Hydrogen in a hard sphere with a cubic field and a square-planar field

In atomic units and without spin, H = ½p² − 1/r − 8(x⁴ + y⁴ + z⁴ − 3x²y² − 3y²z² − 3z²x²) + 20(x⁴ − 6x²y² + y⁴) in the continuum ball r < 1, with ψ = 0 at its wall. Enclose E, the lowest level with L_z ≡ 2 mod 4, odd parity in y and even parity in z. Levels are counted within that sector.

Bounds are rounded outwards (lower ones and floors down, upper ones up). Gaps come from the printed numbers.

Split off U = −8(x⁴ + y⁴ + z⁴ − 3x²y² − 3y²z² − 3z²x²) + 20(x⁴ − 6x²y² + y⁴), which is at least −8 − 20 = −28 in the ball. The rest separates, and local energies bound its first levels:
level | orbital (m) | at least | with U = −28
1 | 3d (2) | 14.96 | −13.04
2 | 5g (2) | 32.03 | 4.03
3 | 4d (2) | 39.31 | 11.31
4 | 7i (2) | 53.91 | 25.91
5 | 7i (6) | 53.91 | 25.91
6 | 6g (2) | 66.75 | 38.75

Try f = r²(1 − r)Y(2, 2), where Y(ℓ, m) are normalized spherical harmonics with Condon–Shortley signs, taken real and going as sin mφ.
  (x⁴ + y⁴ + z⁴ − 3x²y² − 3y²z² − 3z²x²)Y(2, 2) = r⁴[−(4/21)Y(2, 2) − (20√3/231)Y(4, 2) + (5√10010/2002)Y(6, 6) + (5√182/462)Y(6, 2)], and ⟨r⁴⟩ = 42/143.
  (x⁴ − 6x²y² + y⁴)Y(2, 2) = r⁴[−(8/21)Y(2, 2) + (16√3/231)Y(4, 2) + (4√10010/1001)Y(6, 6) − (0.017970)Y(6, 2)], and ⟨r⁴⟩ = 42/143.
With ⟨½p²⟩ = 18 and ⟨1/r⟩ = 3/2, E ≤ 18 − 1.5 + 64/143 − 320/143 ≤ 14.71, and the variance is 121.0. Temple's bound E ≥ ⟨H⟩ − variance/(ρ − ⟨H⟩) needs a floor ρ under level 2 but above ⟨H⟩, and 4.03 is too low.

To raise it, replace U by sU − 28(1 − s), so that every level rises with s. A floor ρ for one level then stays valid at larger s. There, each negative root of (H − ρ)v = μ(H − ρ)²v in a basis gives a floor ρ + 1/μ for one of the levels below (Lehmann). With 100 polynomials, and each s chosen beforehand from their Ritz values:
s | floor used | new floors, from level 1 | seconds, given the matrices
0.45 | 38.75 for level 6 | −1.07, 16.27, 23.32, 37.91, 38.34 | 0.03
0.95 | 37.91 for level 4 | 12.14, 29.81, 36.63 | 0.006
1 | 36.63 for level 3 | 13.46, 31.16 | 0.006
With ρ = 31.16 as the floor for level 2, the single function f gives about 14.710 − 121.0/16.45, so E ≥ 7.3. Three orthogonal functions, each normalized, do better:
function | row of H | row of H² | coefficient
r²(1 − r)Y(2, 2) | 14.710, 5.765, 2.108 | 337.393, 702.996, 189.492 | 100
r²(1 − r)(r − 7/10)Y(2, 2) | 5.765, 44.616, 2.034 | 702.996, 3600.669, 316.838 | −22
r⁶(1 − r)Y(6, 6) | 2.108, 2.034, 66.064 | 189.492, 316.838, 7445.379 | −1
That mixture has ⟨H⟩ ≈ 143062.104/10485 ≈ 13.644, ⟨H²⟩ ≈ 2006959.247/10485 ≈ 191.412 and variance 5.25, so 13.34 ≤ E ≤ 13.65.

Lehmann's lower bound is Temple's for the best mixture. Here it and Ritz's upper bound use polynomials in r, x, y and z that vanish at the wall, and Δ ≈ 17.7 is the distance to level 2.
degree | functions | Lehmann from 31.16 | Ritz | gap/Δ | seconds, given the matrices
3 | 1 | 7.3 | 14.8 | 0.42 | 0.003
4 | 2 | 13.32 | 13.64 | 0.018 | 0.003
5 | 4 | 13.34 | 13.56 | 0.012 | 0.003
6 | 6 | 13.37 | 13.55 | 0.010 | 0.003
7 | 10 | 13.409 | 13.480 | 0.0040 | 0.003
9 | 20 | 13.4598 | 13.4610 | 6.8e-5 | 0.003
11 | 35 | 13.46035 | 13.46080 | 2.5e-5 | 0.003
13 | 56 | 13.4607357 | 13.4607387 | 1.7e-7 | 0.005
The first floor, 4.03, is below E itself.

The best function has ⟨x⁴ + y⁴ + z⁴ − 3x²y² − 3y²z² − 3z²x²⟩ ≈ −0.0450 (f has −0.0559) and ⟨x⁴ − 6x²y² + y⁴⟩ ≈ −0.103 (f has −0.112), and its largest weights are 0.99475 on Y(2, 2), 0.00318 on Y(4, 2), 0.00191 on Y(6, 6), 1.5e-4 on Y(6, 2) and 2.9e-6 on Y(8, 6) (uncertified).

Scaling the applied fields:
factor | steps in s | level 2's floor before | after | lower | upper
0.1 | 1 | 29.23 | 31.95 | 14.8324 | 14.8325
0.3 | 1 | 23.63 | 30.57 | 14.5526 | 14.5527
0.7 | 2 | 12.43 | 31.45 | 13.9511 | 13.9512
1 | 3 | 4.03 | 31.16 | 13.4607 | 13.4608
1.3 | 4 | −4.37 | 30.84 | 12.9337 | 12.9338